Is there a gap in a qubit chain with the moves 0010 ↔ 0011 and 0101 ↔ 1011?

Each site of an infinite chain has the states |0⟩, |1⟩, and H = Σhᵢ, where hᵢ acts on 4 consecutive sites as P₁ + P₂ + 2P₃, with orthogonal projectors on
P₁: 2|0010⟩ − 3|0011⟩
P₂: |0101⟩ − 2|1011⟩
P₃: the span of |0111⟩, |1100⟩
Bound Δ, the infimum of the positive spectrum over all finite defects and domain walls between zero-energy states.

All bounds are rounded outwards (lower ones down, upper ones up). The percentage width comes from the printed bounds, as does the percentage after “at least”, which is rounded down.

Up to period 3, the repeating patterns on which no term acts are 0 and 1.

Upper bounds. H maps a finite defect in such patterns only to other shapes and positions of it, and any positive level among these is at least Δ (z is the Bloch phase per step, tried at ±1). A search of hundreds of defects for low levels gave these examples:
- …000 111… and …000 10 111… form a closed class, which travels in steps of 1. On it 65H = [[175,−30], [−30,215−26z−26z⁻¹]]. At z = 1 the lowest level is (169 − 6√26)/65 ≤ 2.130.
- …000 1 000… and …000 11 000… form a closed class, which stays in place. On it 13H = [[4,−6], [−6,35]]. Here the lowest level is (39 − √1105)/26 ≤ 0.2215.
- …111 011 000… and …111 0101 000… form a closed class, which stays in place. On it 5H = [[14,−2], [−2,1]]. Here the lowest level is (15 − √185)/10 ≤ 0.1399.
- …111 01101 000… reaches more than 1000 shapes. Keeping 3, 10, 40, 200, 1000 of them, always adding the narrowest neighbour (widths up to 6, 8, 11, 19, 37), and minimizing ⟨H²⟩/⟨H⟩, which ignores zero modes, gives Δ ≤ 0.132, 0.119, 0.119, 0.119, 0.119.

On 5 sites, h₁+h₂ splits the strings on which it acts into connected classes:
00010 00011 (and 4 more with this spectrum): [[4,−6], [−6,9]]/13, eigenvalues 0, 1
00101 00111 01011 10111: [[33,−30,−26,0], [−30,175,0,0], [−26,0,65,−26], [0,0,−26,182]]/65, characteristic polynomial 325x⁴ − 2275x³ + 5133x² − 3885x + 598, eigenvalues 0.204, 1.12, 2.79, 2.89
01100 (and 5 more with this spectrum): 2

On 7 sites, h₁+h₂+h₃+h₄ has these lowest classes:
0001000 0001100 (and 3 more with this spectrum): [[4,−6], [−6,35]]/13, characteristic polynomial 13x² − 39x + 8, eigenvalues (39 − √1105)/26, (39 + √1105)/26
0010010 0010011 0010101 0011010 0011011 0011101 0101101 1011101: [[40,−30,0,−30,0,0,0,0], [−30,65,0,0,−30,0,0,0], [0,0,46,0,−26,−30,−26,0], [−30,0,0,45,0,0,0,0], [0,−30,−26,0,97,0,0,0], [0,0,−30,0,0,175,0,0], [0,0,−26,0,0,0,65,−26], [0,0,0,0,0,0,−26,182]]/65, eigenvalues 0.0241, 0.250, 0.731, 1.09, …
0100101 0100111 0101011 0110111 1010101 1011011 1101101: [[33,−30,−26,0,0,0,0], [−30,175,0,0,0,0,0], [−26,0,78,−26,0,−26,0], [0,0,−26,182,0,0,0], [0,0,0,0,26,−26,−26], [0,0,−26,0,−26,104,0], [0,0,0,0,−26,0,52]]/65, eigenvalues 0.0600, 0.232, 0.947, 1.15, …
0101000 1011000 (and 3 more with this spectrum): [[1,−2], [−2,14]]/5, characteristic polynomial 5x² − 15x + 2, eigenvalues (15 − √185)/10, (15 + √185)/10
1001010 1001110 1010110 1101110: [[33,−30,−26,0], [−30,175,0,0], [−26,0,65,−26], [0,0,−26,182]]/65, characteristic polynomial 325x⁴ − 2275x³ + 5133x² − 3885x + 598, eigenvalues 0.204, 1.12, 2.79, 2.89

Lower bounds. Let εₘ be the least nonzero level of m consecutive terms with open ends. Terms more than 3 apart commute, so their products are ≥ 0, and ‖h‖ ≤ 2. Squaring the block and adding its translates, as Knabe did, then gives Δ ≥ (mεₘ − 3² × 2)/(m − 3), which no length below makes positive. More flexibly, a semidefinite program makes Σᵢⱼhᵢhⱼ/(m − |i − j|) − γΣhᵢ/m + Y⊗1 − 1⊗Y ≥ 0 on the block, where Y acts on the excited states of m − 1 terms, within each class of strings that they connect. Over all translates Y cancels and only distant products are missing, so H² ≥ γH and Δ ≥ γ.
m | largest matrix | εₘ ≥ | in the class of | unknowns in Y | γ | seconds
4 | 8 | 0.0240 | 0010010 | 72 | fails (≈ −0.90) | 0.06
5 | 13 | 0.0240 | 00100100 | 238 | fails (≈ −0.81) | 0.1
6 | 21 | 0.0240 | 100100100 | 701 | fails (≈ −0.45) | 0.3
7 | 86 | 0.0242 | 0100100100 | 2117 | 0.0538 | 4
8 | 176 | 0.0243 | 01000100100 | 8801 | 0.0773 | 179

What mattered at m = 7. Each version of that inequality is limited by a worst block state (uncertified), whose products at distance 0, 1, … add up to about the best γ, in units of its energy. With Y = 0 it has 1, ≈0, 49, 3, ≈0, 47, ≈0% of its energy on successive terms, whereas Y forces equal shares.
version | % of its energy in the leading parts of h | products by distance | γ
Y = 0 | P₁: 61, P₂: 37, P₃: 2 | 1.017, −0.078, −0.033, −1.550, 0.0003, ≈0, ≈0 | none
no products beyond distance 3 | P₂: 51, P₁: 31, P₃: 18 | 1.183, −0.224, −0.449, −0.728 | none
full | P₁: 48, P₂: 46, P₃: 6 | 1.0593, −0.1019, −0.2230, −0.8073, 0.0116, 0.0580, 0.0571 | 0.0538

So 0.0773 ≤ Δ ≤ 0.119, a width of 35% of the upper bound. The level ε₈ ≤ 0.0244, with <1, <1, ≈0, 53, 8, ≈0, 39, ≈0% of its energy on successive terms, lies at least 68% below Δ: the ends put it inside the bulk gap.